A ground-state bootstrap for a spin-½ chain with XIX, XXZ, ZXX and XX terms

Each site n ∈ ℤ has a spin ½, with Pauli matrices Xₙ, Yₙ, Zₙ, and

H = Σₙ [XₙXₙ₊₂ − 0.5 (XₙXₙ₊₁Zₙ₊₂ + ZₙXₙ₊₁Xₙ₊₂) − 2 XₙXₙ₊₁].

Without a trial state, bound ⟨XₙXₙ₊₁⟩ and the energy per site, e, in every translation-invariant ground state.

Bounds are rounded outwards (lower ones down, upper ones up). Widths and percentages come from the printed bounds.

A ground state is stationary and no local operator A can lower its energy, so ⟨[H, A]⟩ = 0 and ⟨A†[H, A]⟩ ≥ 0. Here

[H, Xₙ] = 2i(−0.5Xₙ₋₂Xₙ₋₁Yₙ − 0.5YₙXₙ₊₁Xₙ₊₂),
[H, Yₙ] = 2i(−2Xₙ₋₁Zₙ − 2ZₙXₙ₊₁ + Xₙ₋₂Zₙ + ZₙXₙ₊₂ + 0.5Xₙ₋₂Xₙ₋₁Xₙ − 0.5Zₙ₋₂Xₙ₋₁Zₙ − 0.5Xₙ₋₁ZₙZₙ₊₁ − 0.5Zₙ₋₁ZₙXₙ₊₁ + 0.5XₙXₙ₊₁Xₙ₊₂ − 0.5ZₙXₙ₊₁Zₙ₊₂),
[H, Zₙ] = 2i(2Xₙ₋₁Yₙ + 2YₙXₙ₊₁ − Xₙ₋₂Yₙ − YₙXₙ₊₂ + 0.5Zₙ₋₂Xₙ₋₁Yₙ + 0.5Xₙ₋₁YₙZₙ₊₁ + 0.5Zₙ₋₁YₙXₙ₊₁ + 0.5YₙXₙ₊₁Zₙ₊₂).

A semidefinite program over locally translation-invariant density matrices on four spins gives only ⟨XₙXₙ₊₁⟩ ≥ −1. Each line adds one equation, or the real part of one inequality, rescaled and with its strings translated to the origin. It was picked for its gain and brevity, from up to 12 violated ones tried at that step. Its value at the previous optimum and the program's new bound follow. Any last steps that gained almost nothing are left out.
- A = Y₂ + 2iX₁Z₂: ⟨8Z₁ − 48X₁X₂ + 36X₁X₃ − 8X₁X₄ − 15X₁X₂Z₃ − 7Z₁X₂X₃ + 4X₁X₃Z₄⟩ ≤ −16 (was 92.00), and now ⟨XₙXₙ₊₁⟩ ≥ −0.346.
- A = Y₁Z₂ + Z₁Y₂: ⟨4X₁X₂ − 4X₁X₄ + 2X₁X₂Z₃ + 2Z₁X₂X₃ + Z₁X₂X₄ + X₁X₃Z₄⟩ ≥ 0 (was −2.27), and now ⟨XₙXₙ₊₁⟩ ≥ −0.288.
- A = Y₁X₂: ⟨4Z₁ + Z₁Z₂ − X₁X₃ + Z₁Z₃ + 4X₁Z₂X₃ − 2Z₁X₂X₃ − 2X₁Z₃X₄ − X₁X₂X₃X₄ + Y₁Y₂X₃X₄ + Z₁X₂Z₃X₄⟩ = 0 (was −0.64), and now ⟨XₙXₙ₊₁⟩ ≥ −0.278.
- A = X₁X₂ − 2Y₁Y₂ + 2Z₁Z₂: ⟨16X₁X₂ − 16X₁X₄ + 9X₁X₂Z₃ − 4X₁Z₂X₃ + 9Z₁X₂X₃ + 2X₁X₂Z₄ + 4Z₁X₂X₄ + 4X₁X₃Z₄ + 2Z₁X₃X₄⟩ ≥ 0 (was −0.91), and now ⟨XₙXₙ₊₁⟩ ≥ −0.270.

Starting afresh from ⟨XₙXₙ₊₁⟩ ≤ 1:
- A = 3X₁ + iY₁: ⟨X₁X₂ + X₁X₃ − 3X₁X₂Z₃ − 3Z₁X₂X₃⟩ ≤ 0 (was 2.00), and now ⟨XₙXₙ₊₁⟩ ≤ 0.905.
- A = Y₁X₂: ⟨4Z₁ + Z₁Z₂ − X₁X₃ + Z₁Z₃ + 4X₁Z₂X₃ − 2Z₁X₂X₃ − 2X₁Z₃X₄ − X₁X₂X₃X₄ + Y₁Y₂X₃X₄ + Z₁X₂Z₃X₄⟩ = 0 (was −0.62), and now ⟨XₙXₙ₊₁⟩ ≤ 0.896.

Starting afresh from e ≤ 3.083:
- A = 2Z₂ − iX₁Y₂: ⟨4Z₁ − 24X₁X₂ + 18X₁X₃ − 4X₁X₄ − 6X₁X₂Z₃ − 5Z₁X₂X₃ + 2X₁X₃Z₄⟩ ≤ −8 (was 47.51), and now e ≤ −0.095.
- A = Y₁Z₂ + Z₁Y₂: ⟨4X₁X₂ − 4X₁X₄ + 2X₁X₂Z₃ + 2Z₁X₂X₃ + Z₁X₂X₄ + X₁X₃Z₄⟩ ≥ 0 (was −2.74), and now e ≤ −0.212.
- A = X₁Z₂ + Z₁X₂: ⟨4X₁X₂ − 2Z₁Z₂ − 2X₁X₃ + X₁X₂Z₃ + Z₁X₂X₃ − Z₁Z₂Z₃⟩ ≥ 0 (was −0.38), and now e ≤ −0.223.

The state may be averaged over complex conjugation and over the Pauli strings that commute with H, which settles many equations. With the remaining ones that fit the window (for single strings A within it), and the inequalities of all A on k adjacent spins, the bounds are as follows. Widths are those of e, relative to the estimate |e| ≈ 1.44857 from the trial state below.

spins | k | equations | ⟨XₙXₙ₊₁⟩ | e | width / |e| | time
3 | 1 | 0 | −0.415 to 0.924 | −1.738 to 0.001 | 120% | 0.05 s
4 | 2 | 2 | −0.194 to 0.889 | −1.531 to −0.325 | 83% | 0.1 s
5 | 3 | 10 | 0.035 to 0.849 | −1.491 to −1.031 | 32% | 0.4 s
6 | 3 | 44 | 0.040 to 0.841 | −1.483 to −1.037 | 31% | 7 s

A matrix-product state of bond dimension 32 has ⟨XₙXₙ₊₁⟩ = 0.4050 and proves e ≤ −1.44857. On six spins:

conditions | ⟨XₙXₙ₊₁⟩
equations only | −0.975 to 0.865
equations, k = 1 | −0.317 to 0.865
equations, k = 2 | −0.121 to 0.865
equations, k = 3 | 0.040 to 0.841
e ≤ −1.44857 only | 0.277 to 0.507
equations, k = 3, e ≤ −1.44857 | 0.280 to 0.501

The interval from commutators, of width 0.801, is 3.5 times wider than the one from the trial energy, of width 0.230. On six spins positivity alone gives e ≥ −1.483, and commutators add nothing to these digits. Without a trial state, the best bounds are 0.040 ≤ ⟨XₙXₙ₊₁⟩ ≤ 0.841 and −1.483 ≤ e ≤ −1.037. They come from the first table's row for six spins. The programs' certificates are not printed.